Ground-state bootstrap of three planar rotors with cosine coupling

The angles φⱼ have period 2π, and nⱼ = −i ∂/∂φⱼ has no cut-off. H = n₁² + n₂² + 2n₃² + V, with
  V = −2 cos(φ₁ + φ₂) − cos(φ₂ − φ₃) − 6 cos 3φ₁ − 6 cos 3φ₂ − 6 cos 3φ₃.
Bound the ground energy E₀ on both sides.

Bounds are rounded outwards (lower ones down, upper ones up). Gaps and growth factors come from the printed numbers.

The ground state is invariant under (φ₁, φ₂, φ₃) → (−φ₁, −φ₂, −φ₃). For an angle θ, write i[H, θ] = 2κm with [θ, m] = i, and V′ = i[m, V]. The stationarity of m sin tθ is the recursion 2κt⟨m cos tθ m⟩ = ⟨V′ sin tθ⟩ − ½κt³⟨cos tθ⟩. For instance, at t = 1:
  θ = 3φ₁: κ = 9, m = (1/3)n₁, V′ = (2 sin(φ₁ + φ₂) + 18 sin 3φ₁)/3
    ⟨m cos θ m⟩ = (18 − 27⟨cos 3φ₁⟩ + 2⟨cos(2φ₁ − φ₂)⟩ − 2⟨cos(4φ₁ + φ₂)⟩ − 18⟨cos 6φ₁⟩)/108
  θ = φ₁ + φ₂: κ = 2, m = 0.5n₁ + 0.5n₂, V′ = 2 sin(φ₁ + φ₂) + 0.5 sin(φ₂ − φ₃) + 9 sin 3φ₁ + 9 sin 3φ₂
    ⟨m cos θ m⟩ = (4 − 4⟨cos(φ₁ + φ₂)⟩ + ⟨cos(φ₁ + φ₃)⟩ + 18⟨cos(2φ₁ − φ₂)⟩ + 18⟨cos(φ₁ − 2φ₂)⟩ − 4⟨cos(2φ₁ + 2φ₂)⟩ − ⟨cos(φ₁ + 2φ₂ − φ₃)⟩ − 18⟨cos(4φ₁ + φ₂)⟩ − 18⟨cos(φ₁ + 4φ₂)⟩)/16
  θ = 3φ₂: κ = 9, m = (1/3)n₂, V′ = (2 sin(φ₁ + φ₂) + sin(φ₂ − φ₃) + 18 sin 3φ₂)/3
    ⟨m cos θ m⟩ = (18 + 2⟨cos(φ₁ − 2φ₂)⟩ − 27⟨cos 3φ₂⟩ + ⟨cos(2φ₂ + φ₃)⟩ − 2⟨cos(φ₁ + 4φ₂)⟩ − ⟨cos(4φ₂ − φ₃)⟩ − 18⟨cos 6φ₂⟩)/108

For a real periodic F, H is the local energy ε = (H exp F)/exp F plus a positive form in the operators ∂ⱼ − ∂ⱼF. Take
  F = 0.13 cos(φ₁ + φ₂) + 0.06 cos(φ₂ − φ₃) + 0.44 cos 3φ₁ + 0.45 cos 3φ₂ + 0.3 cos 3φ₃
  ∂₁F = −0.13 sin(φ₁ + φ₂) − 1.32 sin 3φ₁
  ∂₂F = −0.13 sin(φ₁ + φ₂) − 0.06 sin(φ₂ − φ₃) − 1.35 sin 3φ₂
  ∂₃F = 0.06 sin(φ₂ − φ₃) − 0.9 sin 3φ₃
  ε = −2.61475 − 1.74 cos(φ₁ + φ₂) − 0.0078 cos(φ₁ + φ₃) − 0.82 cos(φ₂ − φ₃) − 2.04 cos 3φ₁ − 0.1716 cos(2φ₁ − φ₂) − 0.1755 cos(φ₁ − 2φ₂) − 1.95 cos 3φ₂ − 0.081 cos(2φ₂ + φ₃) − 0.108 cos(φ₂ + 2φ₃) − 0.6 cos 3φ₃ + 0.0169 cos(2φ₁ + 2φ₂) + 0.0078 cos(φ₁ + 2φ₂ − φ₃) + 0.0054 cos(2φ₂ − 2φ₃) + 0.1716 cos(4φ₁ + φ₂) + 0.1755 cos(φ₁ + 4φ₂) + 0.081 cos(4φ₂ − φ₃) + 0.108 cos(φ₂ − 4φ₃) + 0.8712 cos 6φ₁ + 0.91125 cos 6φ₂ + 0.81 cos 6φ₃
A sum of squares proves ε ≥ −9, so E₀ ≥ −9.

At level L, an operator O combines products of up to L of V's exponentials, and of up to L − 1 with one nⱼ. Every state has ⟨O†O⟩ ≥ 0, and the ground state is stationary and has ⟨O†[H, O]⟩ ≥ 0 too. The least and greatest ⟨H⟩ that they allow bound E₀, by exactly checked semidefinite duals. The gap is from the lower bound to the best trial energy, relative to the energy gained from V, −E₀ ≈ 5.98.

L | operators | lower, from ⟨O†O⟩ alone | lower | upper | gap | seconds
1 | 14 | −8.72 | −7.54 | none | 0.26 | 0.1
2 | 94 | −6.15 | −6.032 | 0.82 | 0.0080 | 68

Trial states give E₀ ≤ −5.946 (a product state) and E₀ ≤ −5.984 (all |nⱼ| ≤ 13). With constraints left out at level 2:

restriction | lower | distance from the best trial energy grows by
no exponential multiplies an nⱼ | −6.28 | ×6.2
only multiples of one term's angle | −6.21 | ×4.7
no new operator uses φ₁ + φ₂ | −6.19 | ×4.3

The constraints bound other means too. The last two columns are uncertified.

mean of | certified at level 2, with ⟨H⟩ ≤ the trial energy | an optimum of ⟨O†O⟩ ≥ 0 at level 1 | product state
cos(φ₁ + φ₂) | [0.784, 0.881] | 0.85 | 0.87
cos(φ₂ − φ₃) | [0.36, 0.72] | 0.79 | 0.54

The harmonic approximation min V + ½Σω, with min V ≈ −21 and ω ≈ 10.43, 10.82, 14.83, gives −2.96, which is provably too high.